Bottom of the lowest band, from local energies, in a simple cubic lattice with space group P2₁3

A particle in the infinite continuum has H = −∇² + V, where

V = 0.5 C₁ + 2 C₂
C₁ = sin(x + y) + sin(x − y) + cyclic
C₂ = cos x cos y cos z

Lengths are in units of a/2π and energies of (2πħ/a)²/2m, for a cube of side a. Reciprocal vectors G = (h, j, l) have integer entries, and |G|² = h² + j² + l². Bound the least energy E₀, which is measured from V's mean. “+ cyclic” adds the two images, under x → y → z → x, of all the terms before it in its sum.

Bounds are rounded outwards (lower ones down, upper ones up). Percentages come from the printed numbers.

Term by term V ≥ −(0.5×6 + 2×1) = −5, and subdividing the cell proves V ≥ v = −2.64. To improve on E₀ ≥ −2.64, write H = (∇ + ∇S)†·(∇ + ∇S) + ε, with S real and periodic. Here ε = V + ∇²S − |∇S|² is the local energy of exp(−S). The first term is nonnegative and annihilates exp(−S), so min ε ≤ E₀ ≤ max ε (Barta).

Build S from C₁ and C₂. Each symmetrized wave C below has −∇²C = tC, so its coefficient in ∇Cᵢ·∇Cⱼ is that in CᵢCⱼ times (tᵢ + tⱼ − t)/2.

wave | t | size at most
C₁ | 2 | 6
C₂ | 3 | 1
C₃ = cos 2x + cos 2y + cos 2z | 4 | 3
C₄ = sin(2x + z) + sin(2x − z) + cyclic | 5 | 6
C₅ = sin 2x cos y sin z + cyclic | 6 | 3
C₆ = cos(2x + 2y) + cos(2x − 2y) + cyclic | 8 | 6
C₇ = sin 2x cos 2y cos z + cyclic | 9 | 3
C₈ = cos 2x cos 2y cos 2z | 12 | 1

C₁² = 3 + 4 C₅ − (1/2) C₆, so |∇C₁|² = 6 − 4 C₅ + C₆
C₁C₂ = (1/4) C₄ + (1/2) C₇, so ∇C₁·∇C₂ = −C₇
C₂² = 1/8 + (1/8) C₃ + (1/16) C₆ + (1/8) C₈, so |∇C₂|² = 3/8 + (1/8) C₃ − (1/16) C₆ − (3/8) C₈

For S = s₁C₁ + s₂C₂, ε has mean −6 s₁² − 0.375 s₂², and its terms include C₁ times 0.5 − 2 s₁ and C₂ times 2 − 3 s₂.

The coefficients 0.25 and 2/3 would make ∇²S cancel V. Tuned for a term-by-term estimate, S = 0.17 C₁ + 0.66 C₂ gives
ε = −0.33675 + 0.16 C₁ + 0.02 C₂ − 0.05445 C₃ + 0.1156 C₅ − 0.001675 C₆ + 0.2244 C₇ + 0.16335 C₈.
The waves add up to at most 2.3368 in size, so E₀ ≥ −2.674, which is no better than v.

Tuned for the true minimum, S = 0.18 C₁ + 0.54 C₂ gives
ε = −0.30375 + 0.14 C₁ + 0.38 C₂ − 0.03645 C₃ + 0.1296 C₅ − 0.014175 C₆ + 0.1944 C₇ + 0.10935 C₈.
At (0, 0, π), ε ≈ −0.769, and subdivision proves −0.799 ≤ ε ≤ 0.62 everywhere.

Since min ε is concave in S, it can be maximized numerically, and then proved by subdivision. The listed waves join S in order of their terms' sizes in the last ε above. The shortfall is measured from the upper end of −0.4877 ≤ E₀ ≤ −0.4876, which Ritz's method and a Schur complement give in 605 fully symmetric functions (the ground state is positive, so it has that symmetry).

waves in S | rounded coefficients of C₁, C₂ | E₀ ≥ | relative shortfall | time
C₁ and C₂ | 0.18, 0.53 | −0.796 | 63% | 0.2 s
+ C₅, C₇ | 0.21, 0.62 | −0.647 | 33% | 2.5 s
+ C₃, C₄, C₆, C₈ | 0.21, 0.63 | −0.563 | 15% | 0.4 s
+ 8 more from the previous row's ε | 0.22, 0.64 | −0.530 | 8.7% | 0.7 s

The dual of the first row minimizes the energy over densities subject only to the uncertainty relation ⟨−∇²⟩ ≥ ⟨C₁⟩²/⟨6 − 4 C₅ + C₆⟩ and those for other mixtures of C₁ and C₂. These means are uncertified:

mean of | relaxed density | ground state
C₁ | −1.4 | −1.2
C₂ | −0.29 | −0.16
−∇² | 0.48 | 0.40

Second-order perturbation theory gives −0.5²×3/2 − 2²×(1/8)/3 ≈ −0.5417, which is provably too low, by about 11% of |E₀|.